A relativistic kinetic energy with a quartic potential on the line

(a) A particle on the line has H = √(p² + M²) + V with M = 0 and V = x⁴ − 4x² + 4|x| (ħ = c = 1). Enclose its lowest energy E₀.
(b) Enclose its lowest energy E₀ among odd states. The rest is as in (a).

Bounds are rounded outwards (lower ones down, upper ones up), and Kato's constant is rounded down. Gaps and percentages come from the rounded numbers as printed.

(a) As e^(−t|p|) preserves positivity, Barta's |p| ≥ (|p|φ)/φ holds for φ > 0. On the Poisson kernel b(b² + x²)^(−1), |p| acts as −∂/∂b. Take x > 0, since all terms are even.

φ = (121/100 + x²)^(−1) gives |p| ≥ (11/10 − 10x²/11)/(121/100 + x²). With U = V + (11/10 − 10x²/11)/(121/100 + x²),
  (100x² + 121)(U − 10/11) = 100x⁶ − 279x⁴ + 400x³ − 7324x²/11 + 484x = x²(x − 5/4)²(100x² + 250x + 759/4) + (1935/4)x(x − 1)² + 3659x²/704 + x/4 ≥ 0
so E₀ ≥ 10/11 > 0.90.

Upper bound. The state ψ = e^(−a²x²/2) has ⟨H⟩ = a/√π + 3/(4a⁴) − 2/a² + 4/(√π·a). That is least near a = 1.15, and a = 5/4 gives E₀ ≤ 5/(4√π) + 192/625 − 32/25 + 16/(5√π) < 1.54.

So 0.90 ≤ E₀ ≤ 1.54, a gap of 42% of the height above M + min V (1.51). Numerically (uncertified) E₀ ≈ 1.508. On the same scale the lower bound misses it by 40%, and the upper by 2.1%.

(b) Writing ψ = xf(|x|) makes f a radial function in 3 dimensions, on which |p| acts as it does there. On the Poisson kernel b(b² + x²)^(−2), and on its integral over b, |p| acts as −∂/∂b.

Kato's inequality has the constant 2/π > 5/8 here, so |p| ≥ (5/8)/x. With U = V + (5/8)/x,
  x(U − 3/2) = x⁵ − 4x³ + 4x² − 3x/2 + 5/8 = (9/10)(x − 5/6)² + x³(x − 5/4)² + (5/2)x²(x − 89/80)² + 3x²/512 ≥ 0
so E₀ ≥ 3/2 = 1.5.

φ = (25/36 + x²)^(−1) gives |p| ≥ (5/3)/(25/36 + x²). With U = V + (5/3)/(25/36 + x²),
  (36x² + 25)(U − 11/6) = 36x⁶ − 119x⁴ + 144x³ − 166x² + 100x + 85/6 = x(x − 7/6)²(36x³ + 84x² + 28x + 95) + (158/9)(x − 7/8)² + 17x/12 + 209/288 ≥ 0
so E₀ ≥ 11/6 > 1.833.

φ = (9/4 + x²)^(−2) gives |p| ≥ (9/2 − 2x²/3)/(9/4 + x²). With U = V + (9/2 − 2x²/3)/(9/4 + x²),
  (4x² + 9)(U − 2) = 4x⁶ − 7x⁴ + 16x³ − 140x²/3 + 36x = x(x − 6/5)²(4x³ + 2975x²/324 + 250x/27 + 25) + 677x⁵/1620 + 4x⁴/225 ≥ 0
so E₀ ≥ 2.

Upper bound. The state f = e^(−a²x²/2) has ⟨H⟩ = 2a/√π + 15/(4a⁴) − 6/a² + 8/(√π·a). That is least near a = 1.32, and a = 4/3 gives E₀ ≤ 8/(3√π) + 1215/1024 − 27/8 + 6/√π < 2.702.

So 2.000 ≤ E₀ ≤ 2.702, a gap of 26% of the height above M + min V (2.65). Numerically (uncertified) E₀ ≈ 2.6537. On the same scale the lower bounds 1.500, 1.833 and 2.000 miss it by 44%, 31% and 25%, and the upper by 1.8%.